Is there a gap in a qutrit chain with the moves 01 ↔ 10 and 21 ↔ 22?

Each site of an infinite chain has the states |0⟩, |1⟩, |2⟩, and H = Σhᵢ, where hᵢ acts on 2 consecutive sites as P₁ + P₂ + 2P₃, with orthogonal projectors on
P₁: |01⟩ + 2|10⟩
P₂: 2|21⟩ − |22⟩
P₃: the span of |02⟩, |12⟩
Bound Δ, the infimum of the positive spectrum over all finite defects and domain walls between zero-energy states.

All bounds are rounded outwards (lower ones down, upper ones up). The percentage width comes from the printed bounds, as does the percentage after “at least”, which is rounded down.

The moves conserve the count N(1) + N(2). Up to period 3, the repeating patterns on which no term acts are 0 and 1.

Upper bounds. H maps a finite defect in such patterns only to other shapes and positions of it, and any positive level among these is at least Δ (z is the Bloch phase per step, tried at ±1). A search of hundreds of defects for low levels gave these examples:
- …000 201202 000…, …000 210202 000… and …000 220202 000… form a closed class, which stays in place. On it 5H = [[31,2,0], [2,38,−2], [0,−2,31]]. Here the lowest level is 6.
- …000 2012 000…, …000 2102 000… and …000 2202 000… form a closed class, which stays in place. On it 5H = [[21,2,0], [2,28,−2], [0,−2,21]]. Here the lowest level is 4.
- …000 1 000… only hops, in steps of 1. On it 5H = 5 + 2z + 2z⁻¹. At z = −1 this is 1/5.

On 3 sites, h₁+h₂ splits the strings on which it acts into connected classes:
001 010 100 (and 1 more with this spectrum): [[1,2,0], [2,5,2], [0,2,4]]/5, eigenvalues 0, 3/5, 7/5
002 (and 4 more with this spectrum): 2
012 102 (and 2 more with this spectrum): [[11,2], [2,14]]/5, eigenvalues 2, 3
201 210 220: [[1,2,0], [2,8,−2], [0,−2,1]]/5, eigenvalues 0, 1/5, 9/5
211 212 221 222: [[4,0,−2,0], [0,14,0,−2], [−2,0,5,−2], [0,−2,−2,2]]/5, characteristic polynomial 125x⁴ − 625x³ + 900x² − 400x + 32, eigenvalues 0.102, 0.625, 1.41, 2.87

A short certificate, checked exactly, is M = 0.35{h₁,h₂} + 0.65{h₂,h₃} + {h₁,h₃} + ΣᵢΣ_P aᵢ(P) g(P) Pᵢ ≥ 0, where h = Σg(P) P:
projector | g | a₁, a₂, a₃ | g − Σa
P₁ | 1 | 0.1, 0.35, 0.47 | 0.08
P₂ | 1 | 0.4, 0.65, −0.13 | 0.08
P₃ | 2 | 0.01, 1.5, 0.41 | 0.08
The anticommutators have total weight 1 at each distance up to 2, as in H², and farther terms commute and have products ≥ 0. So the translates of M add up to at most H² − 0.08H, and Δ ≥ 0.08.

Lower bounds. Let εₘ be the least nonzero level of m consecutive terms with open ends. Terms more than 1 apart commute, so their products are ≥ 0, and ‖h‖ ≤ 2. Squaring the block and adding its translates, as Knabe did, then gives Δ ≥ (mεₘ − 2)/(m − 1), which no length below makes positive. More flexibly, a semidefinite program makes Σᵢⱼhᵢhⱼ/(m − |i − j|) − γΣhᵢ/m + Y⊗1 − 1⊗Y ≥ 0 on the block, where Y acts on the excited states of m − 1 terms, within each class of strings that they connect. Over all translates Y cancels and only distant products are missing, so H² ≥ γH and Δ ≥ γ.
m | largest matrix | εₘ ≥ | in the class of | unknowns in Y | γ | seconds
2 | 4 | 0.1016 | 211 | 4 | fails (≈ −0.28) | 0.02
3 | 8 | 0.0209 | 2011 | 33 | 0.199999 | 0.1
4 | 16 | 0.00198 | 20011 | – | not run | 0.03
5 | 32 | 0.000145 | 200011 | – | not run | 0.07
6 | 64 | 0.000009 | 2000011 | – | not run | 0.1
7 | 128 | 0.0000006 | 20000011 | – | not run | 0.3

What mattered at m = 3. Each version of that inequality is limited by a worst block state (uncertified), whose products at distance 0, 1, … add up to about the best γ, in units of its energy. With Y = 0 it has 50, 42, 8% of its energy on successive terms, whereas Y forces equal shares.
version | % of its energy in the leading parts of h | products by distance | γ
Y = 0 | P₂: 64, P₃: 26, P₁: 10 | 1.263, −1.831, 0.005 | none
no products beyond distance 1 | P₁: 100 | 1.000, −0.800 | 0.199999
full | P₁: 100 | 1.000, −0.800, ≈0 | 0.199999

So 0.199999 ≤ Δ ≤ 1/5, a width of under 0.001% of the upper bound. The level ε₇ ≤ 0.0000007, with 30, 40, 24, 5, 1, <1, ≈0% of its energy on successive terms, lies at least 99% below Δ: the ends put it inside the bulk gap.